Handy–Bessis bounds for a linear rotor in the potential 15 cos³θ − 25 cos⁴θ + cos⁶θ, with M = 0

A linear rigid rotor at an angle θ to a field has H = J² + V, with V = 15 cos³θ − 25 cos⁴θ + cos⁶θ, in units of its rotational constant. Its angular momentum about the field is M = 0, and J is not truncated. Bound the lowest level of this sector, E₀.

Bounds, including derived ones, are rounded outwards (lower ones down, upper ones up). Widths and widening factors come from the printed numbers, and keep two significant digits.

Let z = cos θ, with a prime for d/dz. The lowest state has no node, so μₜ = ∫zᵗψ dz are the moments of a positive measure. For a test function h, (H − E)h = R with
  R = (z² − 1)h″ + 2zh′ + (z⁶ − 25z⁴ + 15z³ − E)h.
At E = E₀, ∫Rψ dz = 0. Taking h = zᵗ gives
  μₜ₊₆ − 25μₜ₊₄ + 15μₜ₊₃ + [t(t + 1) − E]μₜ − t(t − 1)μₜ₋₂ = 0
With μ₀ = 1, in terms of E, μ₁, μ₂, μ₃, μ₄ and μ₅,
  μ₆ = E − 15μ₃ + 25μ₄
  μ₇ = −2μ₁ + Eμ₁ − 15μ₄ + 25μ₅
  μ₈ = 2 + 25E − 6μ₂ + Eμ₂ − 375μ₃ + 625μ₄ − 15μ₅
  μ₉ = −15E − 44μ₁ + 25Eμ₁ + 213μ₃ + Eμ₃ − 750μ₄ + 625μ₅

Their Hankel matrix must be positive, also when weighted by 1 − z². For instance,
  μ₄μ₆ − μ₅² = Eμ₄ − 15μ₃μ₄ + 25μ₄² − μ₅² ≥ 0
Where that fails, some h has R > 0, which the integral above forbids at E₀. At E = −28,
  h = z⁴ + 2z³ + 1.7z² + 0.8z + 0.205
  h′ = 4z³ + 6z² + 3.4z + 0.8
  h″ = 12z² + 12z + 3.4
  R = z¹⁰ + 2z⁹ − 23.3z⁸ − 34.2z⁷ − 12.295z⁶ + 5.5z⁵ + 54.875z⁴ + 83.075z³ + 45.8z² + 12z + 2.34
R is positive for −1 < z < 1. As h > 0 too, the local energy E + R/h exceeds E, and E₀ > −28 (Barta).
At E = −24.4,
  h = z⁸ + 2z⁷ + 1.2z⁶ − 0.2z⁵ − 0.24z⁴ + 0.16z³ + 0.23z² + 0.099z + 0.0225
  h′ = 8z⁷ + 14z⁶ + 7.2z⁵ − z⁴ − 0.96z³ + 0.48z² + 0.46z + 0.099
  h″ = 56z⁶ + 84z⁵ + 36z⁴ − 4z³ − 2.88z² + 0.96z + 0.46
  R = z¹⁴ + 2z¹³ − 23.8z¹² − 35.2z¹¹ − 0.24z¹⁰ + 23.16z⁹ + 99.63z⁸ + 153.299z⁷ + 20.3525z⁶ − 93.905z⁵ − 45.7335z⁴ + 10.1615z³ + 9.872z² + 1.6536z + 0.089
R is positive for −1 < z < 1. Also h > 0, so E₀ > −24.4.
At E = −23,
  h = −z⁶ + 2z⁴ + 2z³ + 0.9z² + 0.4z + 0.128
  h′ = −6z⁵ + 8z³ + 6z² + 1.8z + 0.4
  h″ = −30z⁴ + 24z² + 12z + 1.8
  R = −z¹² + 27z¹⁰ − 13z⁹ − 49.1z⁸ − 19.6z⁷ − 57.372z⁶ + 3.5z⁵ + 118.8z⁴ + 71.92z³ + 2.1z² − 2z + 1.144
R is positive for −1 < z < 1, with minimum 0.0027 at z ≈ −0.914. Here h changes sign at z ≈ −0.564. Kept only where h < 0, so that hR < 0, the test function is a trial state of energy below E, so E₀ < −23.
At E = −24,
  h = −z⁸ + 3z⁶ + 3.4z⁵ + z⁴ + 0.03z³ + 0.21z² + 0.247z + 0.0696
  h′ = −8z⁷ + 18z⁵ + 17z⁴ + 4z³ + 0.09z² + 0.42z + 0.247
  h″ = −56z⁶ + 90z⁴ + 68z³ + 12z² + 0.18z + 0.42
  R = −z¹⁴ + 28z¹² − 11.6z¹¹ − 74z¹⁰ − 39.97z⁹ − 69.79z⁸ + 14.497z⁷ + 249.2696z⁶ + 180.575z⁵ − 44.035z⁴ − 65.876z³ − 5.7z² + 6.242z + 1.2504
R is positive for −1 < z < 1, with minimum 8.4×10⁻⁴ at z ≈ −0.944. Here h changes sign at z ≈ −0.448, so E₀ < −24.
The table has the best bounds found as more moments are used, each with an exactly checked h. Diagonalization guides the search for E. The interval's width is relative to the first excitation energy in this sector, E₁ − E₀ ≈ 21.7.

moments up to | matrix size | E₀ | width | seconds
z⁶ | 4 | [−40, 1] | 1.9 | 0.03
z⁸ | 5 | [−31, −1] | 1.4 | 0.02
z¹⁰ | 6 | [−26.8, −19.6] | 0.33 | 0.03
z¹² | 7 | [−25.0, −23.3] | 0.078 | 0.03
z¹⁴ | 8 | [−24.38, −24.07] | 0.014 | 0.04
z¹⁶ | 9 | [−24.249, −24.201] | 0.0022 | 0.05
z²⁰ | 11 | [−24.22482, −24.22414] | 3.1×10⁻⁵ | 0.08
z²⁴ | 13 | [−24.2244803, −24.2244750] | 2.4×10⁻⁷ | 0.1
z²⁸ | 15 | [−24.2244777, −24.2244775] | 9.2×10⁻⁹ | 0.3

With moments up to z¹⁴: leaving out the matrix weighted by 1 − z² widens the interval to [−71, −9], by a factor of 200.

Perturbation theory about the free rotor multiplies its lowest state by 1 + h₁ + h₂ + …, with
  h₁ = (−315z + 204z² − 105z³ + 102z⁴ − 2z⁶)/84
Its partial sums, of the terms as rounded, compare with the best bounds on E₀ as follows.

order | energy term | sum | (sum − nearer bound)/(E₁ − E₀)
0 and 1 | −34/7 ≈ −4.86 | −4.86 | 0.89
2 | ≈ −20.45 | −25.31 | −0.050
3 | ≈ −90.28 | −115.59 | −4.2
4 | ≈ −263.13 | −378.72 | −16

Let E* be the lowest level for M = 1. With test functions (1 − z²)^(1/2) h,
  R = (z² − 1)h″ + 4zh′ + (z⁶ − 25z⁴ + 15z³ + 2 − E)h
  μₜ₊₆ − 25μₜ₊₄ + 15μₜ₊₃ + [(t + 1)(t + 2) − E]μₜ − t(t − 1)μₜ₋₂ = 0
  μ₆ = −2 + E − 15μ₃ + 25μ₄
  μ₇ = −6μ₁ + Eμ₁ − 15μ₄ + 25μ₅
  μ₈ = −48 + 25E − 12μ₂ + Eμ₂ − 375μ₃ + 625μ₄ − 15μ₅
At E = −13,
  h = z⁶ + z⁵ − 0.3z³ + 0.1z² + 0.13z + 0.056
  h′ = 6z⁵ + 5z⁴ − 0.9z² + 0.2z + 0.13
  h″ = 30z⁴ + 20z³ − 1.8z + 0.2
  R = z¹² + z¹¹ − 25z¹⁰ − 10.3z⁹ + 15.1z⁸ + 7.63z⁷ + 62.056z⁶ + 53.25z⁵ − 29.45z⁴ − 29.06z³ + 2.5z² + 4.27z + 0.64
R is positive for −1 < z < 1, with minimum 0.030 at z ≈ −0.256. Also h > 0, so E* > −13.
At E = −8,
  h = −z⁶ + 10z⁵ + 5z⁴ − 0.8z² + 1.4z + 0.55
  h′ = −6z⁵ + 50z⁴ + 20z³ − 1.6z + 1.4
  h″ = −30z⁴ + 200z³ + 60z² − 1.6
  R = −z¹² + 10z¹¹ + 30z¹⁰ − 265z⁹ + 24.2z⁸ + 76.4z⁷ − 43.45z⁶ + 453z⁵ + 227.25z⁴ − 191.75z³ − 76z² + 19.6z + 7.1
R is positive for −1 < z < 1, with minimum 0.078 at z ≈ −0.344. Here h changes sign at z ≈ −0.341, so E* < −8.
Moments up to z²⁸ put E* in [−10.6416140, −10.6416139], and E* − E₀ in [13.5828635, 13.5828638].